Josephson array at offset charge 1/4 on the breathing kagome lattice: moment bootstrap

On the infinite breathing kagome lattice (up and down triangles share corners), each site has a phase θ and an integer charge n = −i∂/∂θ. A site has 2 up bonds and 2 down bonds. With ν = n − 1/4 and θ_ij = θ_i − θ_j,
H = ½ Σ ν_i² − (1/8) Σ_up cos θ_ij − (1/16) Σ_down cos θ_ij.
Bound the ground-state energy per site, e.

Bounds and proved ranges are rounded outwards (lower ends down, upper ends up). Gaps come from the rounded bounds.

A first lower bound is an uncertainty relation. Let C + iS = (1/8) Σ_up exp i(θ − θ_j) + (1/16) Σ_down exp i(θ − θ_j) around a site, so that C² + S² ≤ 9/64. For A = ν − i(0.8)S, A†A ≥ 0 reads ν² ≥ 0.8C − 0.64S². A site's energy is at least ½ν² − ½C ≥ 0.32C² − 0.1C − 0.045, so e ≥ −0.053. Using instead ν² ≥ 1/16 and C ≤ 3/8 gives −5/32.

Trial states give the upper bounds 0.03126 from a mean-field product with ⟨n⟩ = 0.00 and |⟨exp iθ⟩| = 0.001; 0.02252 from a product of clusters of 3 sites. A pair gas starts from n = 0 everywhere, with energy 0.03125. Exciting a bond to the normalized first-order correction to its two sites costs Δ = 1, with matrix element τ = 0.08839 and 0.04419 on up and down bonds. Let ψ be the square root of a distribution that excites disjoint bonds with weight y² each, y = 0.086 and 0.043. As ψ ≥ 0 and no off-diagonal element of H is positive, other hops can be dropped, and a bond that is excited with probability w adds at most w(Δ − 2τ/y). The monomer–dimer recursion gives w ≥ 0.007184 and 0.001786. With 1 and 1 bonds per site that adds at most −0.00946, so e ≤ 0.02179.

The bootstrap works with the moments of a large periodic lattice's ground state, which stays a ground state when averaged over the space group, complex conjugation and the global phase. Let 1 be a neighbour of site 0 across an up bond and 2 be a neighbour across a down bond, with a prime for another such neighbour, and average over the choices. Products are Weyl-ordered. Then
e = ½⟨ν²⟩ − (1/8)⟨cos(θ₀ − θ₁)⟩ − (1/16)⟨cos(θ₀ − θ₂)⟩.
Minimizing this under constraints that the ground state obeys gives a lower bound. For any operators O, the matrix ⟨O†O′⟩ is positive (positivity), and ⟨[H, O]⟩ = 0 (stationarity). As no O can lower the energy, the matrix G(O, O′) = ½⟨O†[H, O′] + O′†[H, O]⟩ is positive too (stability). For example,
⟨[H, ν₀ exp i(θ₀ − θ₁)]⟩ = −1/16 − (1/16)⟨cos(θ₁ − θ₁′)⟩ − (1/16)⟨cos(θ₁ − θ₂)⟩ − ⟨ν₀ν₁ cos(θ₀ − θ₁)⟩ + ⟨ν₀² cos(θ₀ − θ₁)⟩ + (1/16)⟨cos(2θ₀ − 2θ₁)⟩ + (1/16)⟨cos(2θ₀ − θ₁ − θ₁′)⟩ + (1/16)⟨cos(2θ₀ − θ₁ − θ₂)⟩ = 0
⟨[H, ν₀ exp i(θ₀ − θ₂)]⟩ = −1/32 − (1/8)⟨cos(θ₁ − θ₂)⟩ − (1/32)⟨cos(θ₂ − θ₂′)⟩ − ⟨ν₀ν₂ cos(θ₀ − θ₂)⟩ + ⟨ν₀² cos(θ₀ − θ₂)⟩ + (1/32)⟨cos(2θ₀ − 2θ₂)⟩ + (1/8)⟨cos(2θ₀ − θ₁ − θ₂)⟩ + (1/32)⟨cos(2θ₀ − θ₂ − θ₂′)⟩ = 0
G(exp(iθ), exp(iθ)) = 1/2 + ⟨ν⟩
G(exp(−iθ), exp(−iθ)) = 1/2 − ⟨ν⟩
G(exp i(θ₀ − θ₁), exp i(θ₀ − θ₁)) = 1

The first rung is positivity for the operators 1, ν₀, and ν_j and exp ±iθ_0j for the 4 neighbours j of site 0. Later rungs add stationarity and stability, which grow with the moments in use, and these groups of operators (not counting any that the first rung has):
phases (27 operators): exp iθ within three steps
far (28 operators): ν and exp iθ_ij on bonds with an end within one step
two-step (28 operators): exp iθ_ik for two-step paths ijk that contain site 0
doubles (44 operators): exp 2iθ_ij on bonds at site 0, and exp ±i(θ_ji + θ_jk) for paths ijk that contain site 0
kicks (52 operators): exp iθ_i times 1, ν_i, ν_j or exp iθ_ij, and adjoints, on the same bonds
currents (16 operators): ν_i exp ±iθ_ij there
integers: ⟨O†N(N − 1)O′⟩ is positive for phase factors O, as N = n₀ or n₀ + n_j is a whole number
Each dual certificate is checked in interval arithmetic. Its residual is controlled by a priori bounds from ⟨ν²⟩ ≤ 0.44, which holds because e is at most the energy of n = 0.

Each row keeps the earlier constraints. Where there was a choice, the first column shows the gap that each candidate would leave, and the best was taken. Gaps to 0.02179 are relative to the best trial state's gain over the state n = 0, which is 1/32 − 0.02179 = 0.00946.
gap if added | added | moments | largest matrix | e ≥ | gap | seconds (other candidates excluded)
– | first rung | 24 | 14 | −0.03251 | 574% | 0.02
phases 574%, far 548%, two-step 509%, doubles 432%, kicks 394%, currents 396%, integers 328%, stationarity 574%, stability 574% | integers | 130 | 14 | −0.00924 | 328% | 0.02
phases 300%, far 287%, two-step 237%, doubles 227%, kicks 94%, currents 88%, stationarity 238%, stability 328% | currents | 140 | 30 | 0.01343 | 88% | 0.03
phases 86%, far 77%, two-step 62%, doubles 72%, kicks 85%, stationarity 84%, stability 88% | two-step | 536 | 58 | 0.01596 | 62% | 0.2
phases 62%, far 61%, doubles 48%, kicks 62%, stationarity 57%, stability 62% | doubles | 947 | 102 | 0.01723 | 48% | 0.6
phases 48%, far 47%, kicks 48%, stationarity 37%, stability 48% | stationarity | 947 | 102 | 0.01827 | 37% | 0.8
phases 37%, far 36%, kicks 37%, stability 37% | far | 1228 | 126 | 0.01842 | 36% | 1
phases 36%, kicks 36%, stability 36% | phases | 1242 | 126 | 0.01842 | 36% | 2
kicks 36%, stability 36% | kicks | 1292 | 126 | 0.01842 | 36% | 2
– | stability | 1671 | 126 | 0.01842 | 36% | 4
The last rung has 130 stationarity equations. Its gap is 354% without integers, 71% without currents, 51% without doubles, 47% without stationarity, 46% without two-step, 37% without far and still 36% without any one of phases, kicks or stability.

Some optimal moments of the first and last rungs follow. They are uncertified, and quantities at an optimum use their unrounded values. Extremizing a moment on the last rung, with the energy held below the best trial state's, proves a range for it. A dash marks a first-rung moment that isn't in e, or a range that wasn't calculated.
moment | first rung | last rung | proved range
⟨ν⟩ | – | −0.23 | −0.26 to −0.14
⟨ν²⟩ | 0.059 | 0.105 | 0.081 to 0.153
⟨cos(θ₀ − θ₁)⟩ | 0.33 | 0.20 | 0.12 to 0.32
⟨cos(θ₀ − θ₂)⟩ | 0.331 | 0.142 | –
⟨ν₀ν₁⟩ | – | 0.039 | –
⟨cos(2θ₀ − 2θ₁)⟩ | – | 0.004 | –
The bounds leave open whether the mean charge ⟨n⟩ = ⟨ν⟩ + 1/4 is exactly 0. In all, 0.01842 ≤ e ≤ 0.02179. Fitted to the last rung's moments, the operator A ≈ ν₀ + 0.23 − 0.15i Σ_up sin θ_0j − 0.093i Σ_down sin θ_0j + 0.011i Σ_up sin 2θ_0j + 0.0071i Σ_down sin 2θ_0j has ⟨A†A⟩ = 0.0081 before rounding, against 0.10 for its first term alone, so its square is a nearly tight constraint.

With integers, currents, two-step, doubles and stationarity added, at other Josephson couplings:
factor | e ≥ | trial state's e | ⟨ν⟩
1/4 | 0.030619 | 0.030641 | −0.25009 to −0.24985
1/2 | 0.02860 | 0.02883 | −0.2508 to −0.2476
2 | −0.052 | −0.028 | −0.27 to 0.16
4 | −0.259 | −0.224 | −0.27 to 0.25